Density-matrix conditions for an 11-site piece of the triangular lattice in the extended Hubbard model

The sites, with one orbital each, lie on a triangular grid:

 1   2   3
   4   5   6   7
             8   9  10
                  11

The 17 nearest-neighbour bonds are 1–2–3, 4–5–…–11, 1–4, 2–4, 2–5, 3–5, 3–6, 6–8, 7–9 and 9–11. The Hamiltonian is H = −t Σ hᵢⱼ + U Σ nᵢ↑nᵢ↓ + V Σ (nᵢ − 1)(nⱼ − 1), where hᵢⱼ = Σσ (c†ᵢσ cⱼσ + h.c.) hops along a bond. Here t = 1, U = 6 and V = 3 on the bonds, so energies are in units of t.

We bound E₀, the lowest energy of this finite lattice model with six electrons and any spin, by minimizing ⟨H⟩ under conditions that every two-electron density matrix obeys. The dual solutions are verified in interval arithmetic.

Bounds are rounded outwards (lower ones down, upper ones up). Gaps, gains and their percentages come from the printed numbers, and those marked ≤ are rounded up.

The one-electron levels are −3.348, −2.703, −1.621, −0.783, 0.456, 0.728, 1 (twice), 1.511, 1.612 and 2.148, so six free electrons close a shell below a gap of 0.838. The best determinant found gives E₀ ≤ −9.8624 and a Lanczos vector of spin 0 over 27,225 determinants gives E₀ ≤ −10.2535, a correlation energy of 0.3911.

Averaged over spin rotations and the four permutations of the sites that preserve H, the one- and two-electron density matrices have 2023 distinct entries, which fix ⟨H⟩ and are tied by ⟨Σnᵢ⟩ = 6 and ⟨c†c(Σnᵢ − 6)⟩ = 0. Condition D asks for ⟨A†A⟩ ≥ 0 for every combination A of products cc, which gives blocks of 66 singlet and 55 triplet pairs. Alone, it lets all 15 electron pairs take the ground state of two electrons with the one-body terms divided by 5, after the products of charges are expanded. That energy is at least −5.4652 for a singlet and −5.4648 for a triplet, so E₀ ≥ 51 + 15×(−5.4652) = −30.9780. This puts 3.31 electrons in one orbital.

Q does the same for c†c†, and G for c†c less a constant, with 121 charge and 121 spin operators. T1 and T2 ask for ⟨A†A + AA†⟩ ≥ 0 with A made of ccc or of c†cc, in which three-electron terms cancel. Here their terms lie on at most two sites or on one of the 25 connected triples. Symmetry splits the blocks further.

conditions | largest block | seconds | E₀ ≥ | gap/correlation energy
DQ | 47 | 3.9 | −17.667 | 1896%
DG | 83 | 6.6 | −10.3528 | 25%
DQG | 83 | 7.2 | −10.3468 | 24%
DQG + T1 | 109 | 8.5 | −10.3373 | 21%
DQG + T2 terms within a bond | 87 | 7.1 | −10.3467 | 24%
DQG + T2 terms on any two sites | 231 | 11 | −10.3183 | 17%
DQG + T1 + T2 | 336 | 25 | −10.2833 | 7.6%

The optima found violate the missing conditions by these lowest eigenvalues, for A with a unit vector of coefficients over distinct products of spin orbitals.

optimum | Q (singlet, triplet) | G (charge, spin) | T1 (spin ½, 3/2) | T2 (spin ½, 3/2)
D | −1.9, −1.9 | −5.8, −6.6 | −1.9, −0.60 | −5.3, −5.4
DQ | imposed | −1.9, −0.83 | −0.50, −0.47 | −1.9, −0.55
DG | −0.012, ≥ 0 | imposed | −0.0097, −0.00085 | −0.010, −0.0033
DQG | imposed | imposed | −0.0044, −0.00042 | −0.0066, −0.0030
DQG + T1 | imposed | imposed | imposed | −0.0048, −0.0031

A most violated T2 operator at the DQG optimum has 3%, 78% and 19% of its weight on one, two and three sites. Of the 0.0635 that T1 and T2 gain together, T1 alone brings 15% and T2 within bonds 0.2%. Taking one block out of DQG lowers its unrounded bound by 7.105 for G's charge block, 0.097 for D's singlets, 0.083 for G's spin block, 0.063 for D's triplets and 0.006 for Q's singlets, and by under 0.001 for Q's triplets. Some of the uncertified optimal moments compare with the symmetry-averaged trial state's as follows.

moment | DQ | DQG | all five | trial state
⟨n₁⟩ | 0.082 | 0.172 | 0.169 | 0.166
⟨n₂⟩ | 0.900 | 1.152 | 1.160 | 1.167
⟨n₃⟩ | 0.386 | 0.166 | 0.161 | 0.156
⟨n₄⟩ | 0.744 | 0.497 | 0.499 | 0.499
⟨n₅⟩ | 0.958 | 0.317 | 0.307 | 0.299
⟨n₁↑n₁↓⟩ | 0.000 | 0.003 | 0.003 | 0.003
⟨n₂↑n₂↓⟩ | 0.0001 | 0.274 | 0.280 | 0.284
⟨n₃↑n₃↓⟩ | 0.000 | 0.003 | 0.003 | 0.004
⟨n₄↑n₄↓⟩ | 0.000 | 0.022 | 0.024 | 0.024
⟨n₅↑n₅↓⟩ | 0.000 | 0.015 | 0.017 | 0.017
⟨h₁₂⟩ | 0.272 | 0.826 | 0.828 | 0.829
⟨h₁₄⟩ | 0.440 | 0.560 | 0.558 | 0.556
⟨h₂₃⟩ | 0.458 | 0.384 | 0.379 | 0.374
⟨h₂₄⟩ | 0.185 | 1.409 | 1.420 | 1.431
⟨h₂₅⟩ | −0.096 | 0.764 | 0.759 | 0.754
⟨S₁·S₂⟩ | 0.000 | −0.080 | −0.080 | −0.080
⟨S₁·S₄⟩ | 0.000 | −0.022 | −0.023 | −0.023
⟨S₂·S₃⟩ | −0.0002 | −0.014 | −0.013 | −0.013
⟨S₂·S₄⟩ | 0.000 | −0.284 | −0.285 | −0.287
natural occupation 2 | 1.004 | 1.956 | 1.968 | 1.976
natural occupation 3 | 1.000 | 1.933 | 1.938 | 1.944
natural occupation 4 | 0.999 | 0.051 | 0.049 | 0.046
natural occupation 5 | 0.989 | 0.030 | 0.023 | 0.019

As the electron number N varies, the first three rungs give these lower bounds.

N | best determinant | trial spin | E₀ ≤ | DQ | DG | DQG | last gap/correlation energy
2 | 23.57679 | 0 | 23.46877 | 23.46876 | 23.46876 | 23.46876 | ≤0.01%
3 | 12.028 | 1/2 | 11.773 | 11.284 | 11.730 | 11.738 | 14%
4 | 3.294 | 0 | 2.784 | 0.414 | 2.471 | 2.673 | 22%
5 | −4.103 | 1/2 | −4.462 | −8.789 | −4.881 | −4.629 | 47%
6 | −9.8624 | 0 | −10.2535 | −17.667 | −10.3528 | −10.3468 | 24%
7 | −11.958 | 1/2 | −12.327 | −25.821 | −12.700 | −12.679 | 95%
8 | −12.765 | 0 | −13.299 | −33.821 | −13.808 | −13.802 | 94%